A ground-state mean from energy bounds: the XY model on a triangle

Each site has a spin ½ with Pauli matrices X, Y, Z, and a string is a product of these. Enclose ⟨O⟩ in any ground state, for
  (a) H = −X₁X₂ − X₁X₃ − X₂X₃ − 2Y₁Y₂ − 2Y₁Y₃ − Y₂Y₃
    O = X₁X₃
  (b) H = −X₁X₂ − X₁X₃ − X₂X₃ − Y₁Y₂ − Y₁Y₃ − Y₂Y₃
    O = Y₁Y₂
  (c) H = −2X₁X₂ − 2X₁X₃ − 2X₂X₃ − Y₁Y₂ − Y₁Y₃ − Y₂Y₃
    O = Y₁Y₂ + Y₁Y₃ + Y₂Y₃
  (d) H = −3X₁X₂ − 3X₁X₃ − 3X₂X₃ + Y₁Y₂ + Y₁Y₃ + Y₂Y₃
    O = −Y₁Y₂ − Y₁Y₃ − Y₂Y₃

Bounds are rounded outwards (lower ones down, upper ones up). Percentages come from the rounded numbers as printed.

(a) For an upper bound, take the state (unnormalized, with Z = 1 on ↑):
  |↑↑↑⟩ − 3|↑↓↓⟩ − 3|↓↑↓⟩ − 3|↓↓↑⟩ on sites 1, 2 and 3, with ⟨X₁X₂⟩ = ⟨X₁X₃⟩ = ⟨X₂X₃⟩ = 3/7, ⟨Y₁Y₂⟩ = ⟨Y₁Y₃⟩ = ⟨Y₂Y₃⟩ = 6/7
This gives ⟨H⟩ = −3/7 − 3/7 − 3/7 − 2·(6/7) − 2·(6/7) − 6/7 = −39/7 ≤ −5.5714.

If K = H + λO has ⟨K⟩ ≥ L in every state, then in a ground state λ⟨O⟩ is at least L minus the trial energy.

For λ = 1, K = −X₁X₂ − X₂X₃ − 2Y₁Y₂ − 2Y₁Y₃ − Y₂Y₃. On any set of mutually anticommuting strings P, Σ⟨P⟩² ≤ 1, because the operator Σ⟨P⟩P has the mean Σ⟨P⟩² and squares to that same number. These inequalities can be added with weights. The weighted sets
  4 × {X₂X₃, Y₁Y₂}
  3 × {X₁X₂, Y₁Y₃}
  1 × {X₂X₃, Y₁Y₃}
  2 × {X₁X₂, Y₂Y₃}
add up to 5⟨X₁X₂⟩² + 5⟨X₂X₃⟩² + 4⟨Y₁Y₂⟩² + 4⟨Y₁Y₃⟩² + 2⟨Y₂Y₃⟩² ≤ 10. By Cauchy–Schwarz, with each squared coupling divided by its coefficient in that sum,
  ⟨K⟩² ≤ 10·(1/5 + 1/5 + 4/4 + 4/4 + 1/2) = 29,
so ⟨O⟩ ≥ (−√29 + 39/7) ≥ 0.186.

For λ = −2, K = −X₁X₂ − 3X₁X₃ − X₂X₃ − 2Y₁Y₂ − 2Y₁Y₃ − Y₂Y₃. The weighted sets
  2 × {X₁X₃, Y₁Y₂}
  1 × {X₁X₂, Y₁Y₃}
  1 × {X₂X₃, Y₁Y₃}
  1 × {X₁X₃, Y₂Y₃}
add up to ⟨X₁X₂⟩² + 3⟨X₁X₃⟩² + ⟨X₂X₃⟩² + 2⟨Y₁Y₂⟩² + 2⟨Y₁Y₃⟩² + ⟨Y₂Y₃⟩² ≤ 5. By Cauchy–Schwarz,
  ⟨K⟩² ≤ 5·(1 + 9/3 + 1 + 4/2 + 4/2 + 1) = 50,
so ⟨O⟩ ≤ (√50 − 39/7)/2 ≤ 0.750.

Hence 0.186 ≤ ⟨O⟩ ≤ 0.750, which is 28% of [−1, 1]. Numerically (uncertified) ⟨O⟩ ≈ 0.436.

(b) For an upper bound, take the state:
  |↑↓↓⟩ + |↓↑↓⟩ + |↓↓↑⟩ on sites 1, 2 and 3, with ⟨X₁X₂⟩ = ⟨X₁X₃⟩ = ⟨Y₁Y₂⟩ = ⟨Y₁Y₃⟩ = ⟨X₂X₃⟩ = ⟨Y₂Y₃⟩ = 2/3
This gives ⟨H⟩ = −2/3 − 2/3 − 2/3 − 2/3 − 2/3 − 2/3 = −4.

For λ = 1, K = −X₁X₂ − X₁X₃ − X₂X₃ − Y₁Y₃ − Y₂Y₃. The weighted sets
  1 × {X₁X₂, Y₁Y₃}
  2 × {X₂X₃, Y₁Y₃}
  1 × {X₁X₂, Y₂Y₃}
  2 × {X₁X₃, Y₂Y₃}
add up to 2⟨X₁X₂⟩² + 2⟨X₁X₃⟩² + 2⟨X₂X₃⟩² + 3⟨Y₁Y₃⟩² + 3⟨Y₂Y₃⟩² ≤ 6. By Cauchy–Schwarz,
  ⟨K⟩² ≤ 6·(1/2 + 1/2 + 1/2 + 1/3 + 1/3) = 13,
so ⟨O⟩ ≥ (−√13 + 4) ≥ 0.394.

For λ = −3, K = −X₁X₂ − X₁X₃ − X₂X₃ − 4Y₁Y₂ − Y₁Y₃ − Y₂Y₃. The weighted sets
  2 × {X₁X₃, Y₁Y₂}
  2 × {X₂X₃, Y₁Y₂}
  1 × {X₁X₂, Y₁Y₃}
  1 × {X₁X₂, Y₂Y₃}
add up to 2⟨X₁X₂⟩² + 2⟨X₁X₃⟩² + 2⟨X₂X₃⟩² + 4⟨Y₁Y₂⟩² + ⟨Y₁Y₃⟩² + ⟨Y₂Y₃⟩² ≤ 6. By Cauchy–Schwarz,
  ⟨K⟩² ≤ 6·(1/2 + 1/2 + 1/2 + 16/4 + 1 + 1) = 45,
so ⟨O⟩ ≤ (√45 − 4)/3 ≤ 0.903.

Hence 0.394 ≤ ⟨O⟩ ≤ 0.903, which is 25% of [−1, 1]. Numerically ⟨O⟩ ≈ 0.667.

(c) For an upper bound, take the state:
  2|↑↑↓⟩ + 2|↑↓↑⟩ + 2|↓↑↑⟩ + |↓↓↓⟩ on sites 1, 2 and 3, with ⟨X₁X₂⟩ = ⟨X₁X₃⟩ = ⟨X₂X₃⟩ = 12/13, ⟨Y₁Y₂⟩ = ⟨Y₁Y₃⟩ = ⟨Y₂Y₃⟩ = 4/13
This gives ⟨H⟩ = −2·(12/13) − 2·(12/13) − 2·(12/13) − 4/13 − 4/13 − 4/13 = −84/13 ≤ −6.4615.

For λ = 1/2, K = −2X₁X₂ − 2X₁X₃ − 2X₂X₃ − (1/2)Y₁Y₂ − (1/2)Y₁Y₃ − (1/2)Y₂Y₃. The weighted sets
  1 × {X₁X₃, Y₁Y₂}
  1 × {X₂X₃, Y₁Y₃}
  1 × {X₁X₂, Y₂Y₃}
add up to ⟨X₁X₂⟩² + ⟨X₁X₃⟩² + ⟨X₂X₃⟩² + ⟨Y₁Y₂⟩² + ⟨Y₁Y₃⟩² + ⟨Y₂Y₃⟩² ≤ 3. By Cauchy–Schwarz,
  ⟨K⟩² ≤ 3·(4 + 4 + 4 + (1/4)/1 + (1/4)/1 + (1/4)/1) = 153/4,
so ⟨O⟩ ≥ (−√(153/4) + 84/13)/(1/2) ≥ 0.553.

For λ = −1, K = −2X₁X₂ − 2X₁X₃ − 2X₂X₃ − 2Y₁Y₂ − 2Y₁Y₃ − 2Y₂Y₃. The weighted sets
  1 × {X₁X₃, Y₁Y₂}
  1 × {X₂X₃, Y₁Y₃}
  1 × {X₁X₂, Y₂Y₃}
add up to ⟨X₁X₂⟩² + ⟨X₁X₃⟩² + ⟨X₂X₃⟩² + ⟨Y₁Y₂⟩² + ⟨Y₁Y₃⟩² + ⟨Y₂Y₃⟩² ≤ 3. By Cauchy–Schwarz,
  ⟨K⟩² ≤ 3·(4 + 4 + 4 + 4 + 4 + 4) = 72,
so ⟨O⟩ ≤ (√72 − 84/13) ≤ 2.024.

Hence 0.553 ≤ ⟨O⟩ ≤ 2.024, which is 25% of [−3, 3]. Numerically ⟨O⟩ ≈ 1.000.

(d) For an upper bound, take the state:
  3|↑↑↑⟩ + 4|↑↑↓⟩ + 4|↑↓↑⟩ + 2|↑↓↓⟩ + 4|↓↑↑⟩ + 2|↓↑↓⟩ + 2|↓↓↑⟩ + 5|↓↓↓⟩ on sites 1, 2 and 3, with ⟨X₁X₂⟩ = ⟨X₁X₃⟩ = ⟨X₂X₃⟩ = 46/47, ⟨Y₁Y₂⟩ = ⟨Y₁Y₃⟩ = ⟨Y₂Y₃⟩ = −6/47
This gives ⟨H⟩ = −3·(46/47) − 3·(46/47) − 3·(46/47) − 6/47 − 6/47 − 6/47 = −432/47 ≤ −9.1914.

For λ = 1, K = −3X₁X₂ − 3X₁X₃ − 3X₂X₃. The weighted sets
  1 × {X₁X₂}
  1 × {X₁X₃}
  1 × {X₂X₃}
add up to ⟨X₁X₂⟩² + ⟨X₁X₃⟩² + ⟨X₂X₃⟩² ≤ 3. By Cauchy–Schwarz,
  ⟨K⟩² ≤ 3·(9 + 9 + 9) = 81,
so ⟨O⟩ ≥ (−√81 + 9.1914) ≥ 0.191.

For λ = −1, K = −3X₁X₂ − 3X₁X₃ − 3X₂X₃ + 2Y₁Y₂ + 2Y₁Y₃ + 2Y₂Y₃. The weighted sets
  1 × {X₁X₃, Y₁Y₂}
  1 × {X₂X₃, Y₁Y₃}
  1 × {X₁X₂, Y₂Y₃}
add up to ⟨X₁X₂⟩² + ⟨X₁X₃⟩² + ⟨X₂X₃⟩² + ⟨Y₁Y₂⟩² + ⟨Y₁Y₃⟩² + ⟨Y₂Y₃⟩² ≤ 3. By Cauchy–Schwarz,
  ⟨K⟩² ≤ 3·(9 + 9 + 9 + 4 + 4 + 4) = 117,
so ⟨O⟩ ≤ (√117 − 9.1914) ≤ 1.626.

Hence 0.191 ≤ ⟨O⟩ ≤ 1.626, which is 24% of [−3, 3]. Numerically ⟨O⟩ ≈ 0.387.